Zero-range trimers of two identical ¹³³Cs bosons and one ⁶Li atom

Two identical ¹³³Cs bosons and one ⁶Li atom are at rest in the continuum, with orbital angular momentum L = 0. Units are such that ħ²/2m = 6/133 and 1. The ¹³³Cs–⁶Li and ¹³³Cs–¹³³Cs pairs have zero-range s-wave forces, which act only while the third particle's wave number q is below Λ = 1. The scattering length is a₁ = −50, −100, −1000, ∞, 5000, 100 or 20 for the first, with a₂ = ∞. Enclose the trimers' energies E = −B.

Bounds and ranges are rounded outwards (lower ends down, upper ends up), with λ and each entry of Schur's maximum rounded up. Percentage excesses and successive ratios come from the printed bounds.

Counting levels. Below the dimer threshold, the number of levels under −B equals the number of eigenvalues above 1 of the Skorniakov–Ter-Martirosian kernel K(q, q′) on 0 < q < Λ (Birman–Schwinger). With k = ħ²/2m, a pair ij and its spectator l have kinetic energy κp² + νq², where κ = kᵢ + kⱼ and ν = kₗ + kᵢkⱼ/κ, and d(q) is the pair's inverse scattering amplitude. Passing a particle k from a pair κ to a pair κ′ contributes w/(π sin φ) times the Legendre function Q₀(z) = artanh(1/z), where sin φ = k/√(κκ′) and w counts the exchanges:
¹³³Cs–⁶Li has κ = 139/133 and ν ≈ 0.08828, so d₁(q) = √(0.08447q² + (133/139)B) − 1/a₁;
¹³³Cs–¹³³Cs has κ = 12/133 and ν = 136/133, so d₂(q) = √((34/3)q² + (133/12)B) − 1/a₂;
w = 1 and sin φ ≈ 0.9568 give K₁₁ ≈ 0.3327 Q₀[((139/133)q² + (139/133)q′² + B)/(2qq′)]/√(d₁(q) d₁(q′));
w = √2 and sin φ ≈ 0.1469 give K₁₂ ≈ 3.064 Q₀[((12/133)q² + (139/133)q′² + B)/((12/133)qq′)]/√(d₁(q) d₂(q′)).
K is symmetric, and its other blocks vanish. These decimals are rounded, and everything is calculated from the unrounded κ, ν and sin φ.

Scale invariance. At B = 1/a = 0 and without the cut-off, each block multiplies q^(is − 1/2) by 2w sinh(φs)/[s sin 2φ cosh(πs/2)], with q measured in units of √κ. At s = 0 these form the matrix [4.5881, 1.4349; 1.4349, 0], whose top eigenvalue is at most λ = 5. It falls to 1 at s₀ ∈ [2.00587, 2.00588], so when every a is infinite there is an Efimov tower, with energy ratios tending to exp(2π/s₀) ≈ 22.93. Since Q₀ is positive and falls as B grows, Schur's test rules out levels below −B if d(q) ≥ λq√(ν/κ) for all q < Λ. Take a₁ = ∞. The worst q is Λ, so B ≤ max of κ(λΛ√(ν/κ) + 1/a)² − νΛ², that is of 2.12 and 24.6.

Sharper tests. A trace of K² or K⁴ below 1 also excludes levels. For two-sided bounds, K is interpolated at n Gauss points on each of about 12 panels (more at shallower depths). Analyticity bounds the error in the Hilbert–Schmidt norm by a δ ∝ 3⁻ⁿ, and no eigenvalue moves by more. For the lowest level:
test | B ≥ | B ≤ | its excess over the best lower bound | time
Schur's test | – | 24.6 | 37899% | <0.01 s
tr K² < 1 | – | 0.067104 | 3.7% | 0.3 s
tr K⁴ < 1 | – | 0.064776 | 0.057% | 0.2 s
n = 7, δ ≈ 0.064 | 0.055 | 0.077 | 19% | 0.2 s
n = 10, δ ≈ 0.0024 | 0.0643 | 0.0652 | 0.71% | 0.3 s
n = 14, δ ≈ 2.9×10⁻⁵ | 0.064734 | 0.064744 | 0.0076% | 0.4 s
n = 19, δ ≈ 1.2×10⁻⁷ | 0.06473907 | 0.06473919 | 0.00019% | 0.5 s
At that level K's largest eigenvalues in size are about 1.000, 0.177, −0.069, 0.047 and 0.014; all but the 1 are slack in the traces. The leading eigenvector is 94% ¹³³Cs–⁶Li and 6% ¹³³Cs–¹³³Cs. As the depth below threshold shrinks, the three highest eigenvalues rise (uncertified; the trace runs over all, unrounded):
depth | first | second | third | tr K²
6 | 0.0136 | 4.9×10⁻⁵ | 1.9×10⁻⁷ | 0.0001842
0.6 | 0.1983 | 0.0107 | 0.00081 | 0.03960
0.06 | 1.039 | 0.1889 | 0.0511 | 1.124
0.006 | 2.253 | 0.7087 | 0.2887 | 5.714
0.0006 | 3.138 | 1.364 | 0.6598 | 12.41
6×10⁻⁶ | 4.043 | 2.511 | 1.502 | 26.75
6×10⁻⁸ | 4.433 | 3.284 | 2.267 | 41.17

The spectrum, with n = 19 (14 for the last column) and up to five levels. Depths are measured from the threshold.
a₁ | threshold B | depths of the levels | any other is shallower than
−50 | 0 | [0.05726, 0.05727]; [0.0007733, 0.0007734] | 9×10⁻¹¹
−100 | 0 | [0.06094, 0.06095]; [0.001373, 0.001374] | 9×10⁻¹¹
−1000 | 0 | [0.06435, 0.06436]; [0.002049, 0.002050]; [7.427×10⁻⁵, 7.428×10⁻⁵]; [1.001×10⁻⁶, 1.002×10⁻⁶] | 9×10⁻¹¹
∞ | 0 | [0.064739, 0.064740]; [0.0021327, 0.0021328]; [9.1961×10⁻⁵, 9.1966×10⁻⁵]; [4.0087×10⁻⁶, 4.0091×10⁻⁶]; [1.7482×10⁻⁷, 1.7485×10⁻⁷] | –
5000 | 4.180×10⁻⁸ | [0.06481, 0.06482]; [0.002149, 0.002150]; [9.566×10⁻⁵, 9.568×10⁻⁵]; [4.790×10⁻⁶, 4.791×10⁻⁶]; [3.343×10⁻⁷, 3.344×10⁻⁷] | –
100 | 0.0001045 | [0.06855, 0.06856]; [0.002942, 0.002943]; [0.0002601, 0.0002602]; [2.810×10⁻⁵, 2.811×10⁻⁵]; [7.262×10⁻⁸, 7.268×10⁻⁸] | –
20 | 0.002613 | [0.08294, 0.08295]; [0.005632, 0.005633]; [0.0005783, 0.0005785] | 3×10⁻⁷
At a = ∞ successive ratios lie in [30.35, 30.36], [23.19, 23.20], [22.93, 22.95] and [22.92, 22.94], against the limit of about 22.93.